Sum-rule bounds on the π polarizability of 3-borylthiophene

3-Borylthiophene, C₄H₅BS, is the planar ring S–CH–C(BH₂)–CH–CH, numbered 1 to 5 in that order, with B6 on C3. The ring atoms lie on a circle in the yz plane, with z pointing from its centre to S1 and numbers increasing from +z towards +y, and outside bonds are radial (120° angles within substituents). It has S1–C2 = 1.70, C2–C3 = 1.40, C3–C4 = 1.44, C4–C5 = 1.38, C5–S1 = 1.72, C3–B6 = 1.54, C–H = 1.09 and B–H = 1.19 Å. Ĥ is the Coulomb Hamiltonian of 6 π electrons (44 more are frozen) in 6 orbitals: π₁² π₂² π₃² of Hartree–Fock (RHF) in cc-pVDZ, and the 3 virtual π combinations closest to the STO-3G space. Its rounded integrals define a finite-basis problem, not the continuum one. Energies are in Eh, with totals counted from E(RHF) = −576.570 Eh. The Fock levels are π₁ −0.527 (33% on S1), π₂ −0.349 (50% on S1), π₃ −0.336 (38% on C5), π₄ 0.162 (48% on B6), π₅ 0.245 (35% on C5) and π₆ 0.402 (41% on C3). Percentages are uncertified weights of orbitals on atoms and, below, of vectors in excitations i → a of the RHF determinant (only the largest are listed).

ψ is the lowest of 175 ¹A′ states (in Cs). An excited state n, at ω above it, has strength s = |⟨n|Z|ψ⟩|², where Z sums the electrons' coordinates. Bound α_zz = 2Σs/ω, and likewise α_yy, in atomic units, from the sums m_k = Σsωᵏ, which are expectation values in ψ, and a sharp floor under ω. Bounds are rounded outwards. Widths are taken from the printed bounds; other table entries, intermediate steps and diagnostics use unrounded values.

Z takes ψ into 174 excited ¹A′ states, as 51% π₂ → π₄, 13% π₃ → π₅ and 12% π₃ → π₄. The lowest (44% π₂ → π₄) has ω ≥ Δ = 0.271. Both ψ and Δ come from an untimed diagonalization, and are then verified. The sums are m₀ = 5.40179, m₁ = 1.99725, m₂ = 0.805376 and m₃ = 0.361623. Putting every ω at Δ gives Unsöld's α_zz ≤ 2m₀/Δ = 10.804/0.271 ≈ 39.9. The mean is a₁ = m₁/m₀ = 0.36974, so by convexity α_zz ≥ 10.804/0.36974 ≈ 29.2. With the variance b₁² = m₂/m₀ − a₁² ≈ 0.01239, the worst case is a 2×2 matrix with elements a₁, b₁ and a* that has one level at Δ. That needs a* = 0.271 + 0.01239/(0.36974 − 0.271) ≈ 0.3965, so α_zz ≤ 10.804/(0.36974 − 0.01239/0.3965) ≈ 32.0. From m₃ the true element is a₂ ≈ 0.5844, and 10.804/(0.36974 − 0.01239/0.5844) ≈ 30.99 is a lower bound again. In general the sums through m_2k fix k Lanczos steps, and α_zz = 2m₀/(a₁ − b₁²/(a₂ − b₂²/…)). As the derivatives of 1/ω alternate in sign, this is too low when cut off after a_k (Gauss), and too high when closed by the a* that puts a pole at Δ (Radau):
k | a_k | b_k | a* | α_zz ≥ | ≤ | width/middle
1 | 0.3697 | 0.1113 | 0.3965 | 29.2 | 32.0 | 9.2%
2 | 0.5844 | 0.2324 | 0.5584 | 30.99 | 31.38 | 1.3%
3 | 0.9486 | 0.3286 | 0.5477 | 31.201 | 31.264 | 0.20%
4 | 1.120 | 0.5132 | 0.7314 | 31.227 | 31.243 | 0.051%
5 | 1.206 | 0.5663 | 0.9467 | 31.2349 | 31.2391 | 0.013%

The 5 steps take 0.2 ms. At k = 2, Gauss puts the rounded strengths 4.576 at 0.322 and 0.826 at 0.632, and Radau 2.347 at 0.271, 2.876 at 0.422 and 0.179 at 0.819. The uncertified spectrum's main lines are 0.530 at 0.272 (44% π₂ → π₄), 2.52 at 0.299 (45% π₃ → π₄) and 1.08 at 0.385 (65% π₃ → π₅). Radau's pole at Δ gives 55% of its bound, but the real level only 12% of α_zz. The upper side has 36% of the unrounded slack. The oscillator strengths sum to 2m₁ = 3.99, against 6 active electrons.

Y takes ψ into 174 excited ¹A′ states, as 42% π₃ → π₅, 14% π₃ → π₄ and 14% π₂ → π₄. The lowest (44% π₂ → π₄) has ω ≥ Δ = 0.271. Here m₀ = 3.481, so α_yy ≤ 6.963/0.271 ≈ 25.7, and then:
k | a_k | b_k | a* | α_yy ≥ | ≤ | width/middle
1 | 0.4133 | 0.08625 | 0.3233 | 16.84 | 17.85 | 5.8%
2 | 0.7067 | 0.3100 | 0.5216 | 17.28 | 17.45 | 0.98%
3 | 0.8762 | 0.3253 | 0.5694 | 17.371 | 17.400 | 0.17%

By each table's last row, the difference α_zz − α_yy lies in [13.8349, 13.8681], and its sign is settled at k = 1. At a frequency ν < 0.271, 2/ω becomes 1/(ω − ν) + 1/(ω + ν). At k = 5, the ν² coefficient of α_zz lies in [298.03, 298.95], and α_zz(ν) in:
ν | k = 1 | k = 2 | k = 5
0.081 | [30.6, 34.4] | [32.95, 33.60] | [33.335, 33.349]
0.16 | [35.9, 45.0] | [40.4, 43.0] | [41.73, 41.87]
0.24 | [50.4, 116.0] | [66.6, 100.9] | [77.7, 84.4]